The magnetization curve of the spin-(½, 5/2, ½) Heisenberg trimerized chain

Each cell n ∈ ℤ has spins aₙ, bₙ and cₙ of lengths ½, 5/2 and ½ (ħ = 1), and

H = H₀ − h Sᶻ_total, with H₀ = Σₙ [aₙ·bₙ + bₙ·cₙ + 0.5 cₙ·aₙ₊₁].

Bound M, the ground state's Sᶻ per cell, for h ≥ 0.

Bounds on energies, M and h are rounded outwards (lower ones down, upper ones up). Widths come from the printed bounds.

Let e(h) be the ground-state energy per cell. At h = 2.1, the translates of

K = a₁·b₁ + b₁·c₁ + 0.5 c₁·a₂ − 2.5 aᶻ₁ + 0.4 aᶻ₂ − 2.1 bᶻ₁ − 2.1 cᶻ₁

add up to H. The lowest sectors of K begin at −6.6783 for total Sᶻ = 1 (8 states), −6.672 for 2 (7), −6.185 for 3 (4) and −4.725 for 4 (1). So e(2.1) ≥ −6.679.

Below, L ≤ e comes in the same way from clusters of up to seven spins, with the best added operator that cancels between translates. These are separate certificates, which are not printed, and L(2.1) = −6.6166 improves on the bound from K. A matrix-product state with ⟨H₀⟩ ≤ ε and magnetization m (both rounded safely) gives e ≤ U = ε − hm, rounded up. Reversing all spins shows that M ≥ 0 for h > 0. A ground state at h is a trial state at h′, so (h′ − h)M ≤ U(h) − L(h′), and the best h′ on each side gives the last column. A cluster certificate proves M = 3.5 for h > 3.871.

h | ε | m | U | L | proved M
0 | −3.5681 | 0 | −3.5681 | −3.582 | within ±1.17
0.3 | −3.46619 | 1.5 | −3.91619 | −3.91652 | 1.11 to 1.51
0.6 | −3.46619 | 1.5 | −4.36619 | −4.36649 | 1.4989 to 1.5003
0.9 | −3.46619 | 1.5 | −4.81619 | −4.81647 | 1.49945 to 1.50035
1.2 | −3.46619 | 1.5 | −5.26619 | −5.26647 | 1.49963 to 1.50046
1.5 | −3.46619 | 1.5 | −5.71619 | −5.71648 | 1.49972 to 1.50069
1.8 | −3.46619 | 1.5 | −6.16619 | −6.16652 | 1.4997 to 1.5014
2.1 | −3.46619 | 1.5 | −6.61619 | −6.6166 | 1.49 to 1.87
2.4 | −2.3409 | 2.0061 | −7.1555 | −7.177 | 1.79 to 2.23
2.7 | −1.6767 | 2.2669 | −7.7973 | −7.822 | 2.06 to 2.46
3 | −1.0239 | 2.5 | −8.5239 | −8.535 | 2.33 to 2.54
3.3 | −1.0239 | 2.5 | −9.2739 | −9.2837 | 2.46 to 2.77
3.6 | 0.2992 | 2.8851 | −10.0871 | −10.103 | 2.67 to 3.13
3.9 | 2.625 | 3.5 | −11.025 | −11.025 | 3.5

The trial energy −3.46619 − 1.5h exceeds L(0.3) by at most 0.00033 and L(2.1) by at most 0.00041, so 1.5 − 0.00033/(h − 0.3) ≤ M ≤ 1.5 + 0.00041/(2.1 − h) in between. For 0.75 ≤ h ≤ 1.65, this keeps M within 1.4992 to 1.5010, where 3/2 is 3/7 of saturation. The trial state at h = 0.3 has, averaged over n, ⟨aᶻₙ⟩ = −0.275, ⟨bᶻₙ⟩ = 2.049, ⟨cᶻₙ⟩ = −0.275, ⟨aₙ·bₙ⟩ = −1.744, ⟨bₙ·cₙ⟩ = −1.744 and ⟨cₙ·aₙ₊₁⟩ = 0.043.

The trial energy −1.0239 − 2.5h exceeds L(2.7) by at most 0.0481 and L(3.3) by at most 0.0098, so 2.5 − 0.0481/(h − 2.7) ≤ M ≤ 2.5 + 0.0098/(3.3 − h) in between. For 3.075 ≤ h ≤ 3.225, this keeps M within 2.37 to 2.64, where 5/2 is 5/7 of saturation. The trial state at h = 3 has, averaged over n, ⟨aᶻₙ⟩ = 0.132, ⟨bᶻₙ⟩ = 2.237, ⟨cᶻₙ⟩ = 0.132, ⟨aₙ·bₙ⟩ = −0.479, ⟨bₙ·cₙ⟩ = −0.479 and ⟨cₙ·aₙ₊₁⟩ = −0.133.

At h = 1.2, the rows 0.3 and 2.1 give (−3.91652 + 5.26619)/0.9 ≤ M ≤ (−5.26619 + 6.6166)/0.9. That interval depends on the cluster (a run of sites in the order a₁, b₁, c₁, a₂, …) as follows. The row a₁…a₂ beats the −6.679 of K on the same cluster, because K has only simple weights and no other added operator.

best of up to three clusters of each length, by the sum of both L | L(0.3) | L(2.1) | M(1.2) | width, as a part of saturation | time
a₁…a₂ | −3.94 | −6.667 | 1.473 to 1.557 | 2.4% | 0.07 s
a₁…b₂ | −3.9183 | −6.631 | 1.497 to 1.517 | 0.57% | 0.4 s
b₁…a₃ | −3.9182 | −6.6188 | 1.4977 to 1.5029 | 0.15% | 0.8 s
first table (up to 7 spins) | −3.91652 | −6.6166 | 1.49963 to 1.50046 | 0.024% | 3 s

The rounded table can't prove an exactly flat plateau, but it limits how wide one can be. A state of magnetization M has ⟨H₀⟩ ≥ L + hM for every row of the first table. To be a ground state it must lie at or below every trial energy, which is possible only between the fields listed here for chosen values of M.

M | ⟨H₀⟩ ≥ | lowest h | highest h
1/2 | −3.582 | 0 | (−3.46619 + 3.582)/(1.5 − 0.5) ≤ 0.12
3/2 | −3.46647 | (−3.46647 + 3.5681)/1.5 ≥ 0.06 | (−2.3409 + 3.46647)/(2.0061 − 1.5) ≤ 2.23
5/2 | −1.0337 | (−1.0337 + 1.6767)/(2.5 − 2.2669) ≥ 2.75 | (0.2992 + 1.0337)/(2.8851 − 2.5) ≤ 3.47